Barta's bound for the XXZ model on a gyroelongated triangular bipyramid

For 8 spins 1/2, H = Σ (−SᵢˣSⱼˣ − SᵢʸSⱼʸ + 0.5 SᵢᶻSⱼᶻ) over 18 bonds: the path 1–2–…–6, 1–3, 1–4, 1–5, 1–7, 2–5, 2–6, 2–7, 3–6, 3–7, 4–6, 4–8, 5–8, 6–8. Bound the lowest energy E with total Sᶻ = 0, and the step from E to the lowest energy with Sᶻ = 1.

Bounds are rounded outwards (lower ones down, upper ones up) unless marked “about”. Errors and the step's range come from the printed bounds.

Every exchange element is −1/2, though the graph has odd loops, so E ≥ min Hψ/ψ for any ψ > 0 on the 70 configurations with 4 spins down. If a counts antiparallel bonds, ψ = 1 has Hψ/ψ = 2.25 − 0.75a. As a is at most 12 and averages 18×2×4×4/(8×7) = 72/7, −6.75 ≤ E ≤ −5.464.

Take ψ = tᵃ with t = 1.16. Exchanging an antiparallel bond's spins adds −½t^(the change in a) to the diagonal energy. The worst configuration at each a:
a | configurations | down spins of the worst | Hψ/ψ
12 | 20 | {4,5,6,7} | −0.75 − ½(6 + 6t⁻²) ≥ −5.980
10 | 42 | {1,2,4,5} | −0.25 − ½(4t² + 6) ≥ −5.942
8 | 6 | {1,3,4,7} | 0.25 − ½(2t⁴ + 6t²) ≥ −5.598
6 | 2 | {1,2,3,7} | 0.75 − ½(6t⁴) ≥ −4.682
So E ≥ −5.980. Raising t worsens the row a = 10, and lowering it a = 12. Numerically, those values of a hold 50% and 47% of the true state's weight.

For comparison, a star of d bonds with Sᶻ = m has its lowest level at −Δ/4 − ½√((d+1)²/4 + (Δ² − 1)m²) if |m| ≤ (d − 1)/2, where Δ = 0.5 is the zz coupling. Its polarized states, at Δd/4, lie higher. H is half the sum of the stars of 3 and 5 bonds around every site, with the minima −0.125 − 4/4 and −0.125 − 6/4, so E ≥ ½(−2×1.125 − 6×1.625) = −6.

The eigenvector certifies −5.69777 ≤ E ≤ −5.69776. Barta's and Rayleigh's bounds, each optimized, with parameters counted after symmetry and errors relative to that upper end:
  tᵃ (1 parameter): −5.963 (4.7%) and −5.678 (0.35%)
  a factor per bond (3 parameters): −5.768 (1.2%) and −5.69701 (0.013%)
  + pairs at distance 2 (4 parameters): −5.758 (1.1%) and −5.69712 (0.011%)
  + all pairs (4 parameters): −5.758 (1.1%) and −5.69712 (0.011%)
Rayleigh's best t is about 1.180, and at its unrounded value Barta's bound is about −6.03.

With 3 spins down, such functions give [−5.244, −5.21894]. So by them alone the step lies between −5.244 + 5.69712 = 0.45312 and −5.21894 + 5.758 = 0.53906. That sector's eigenvector certifies [−5.21905, −5.21904], and the two eigenvectors narrow the difference to [0.47871, 0.47873].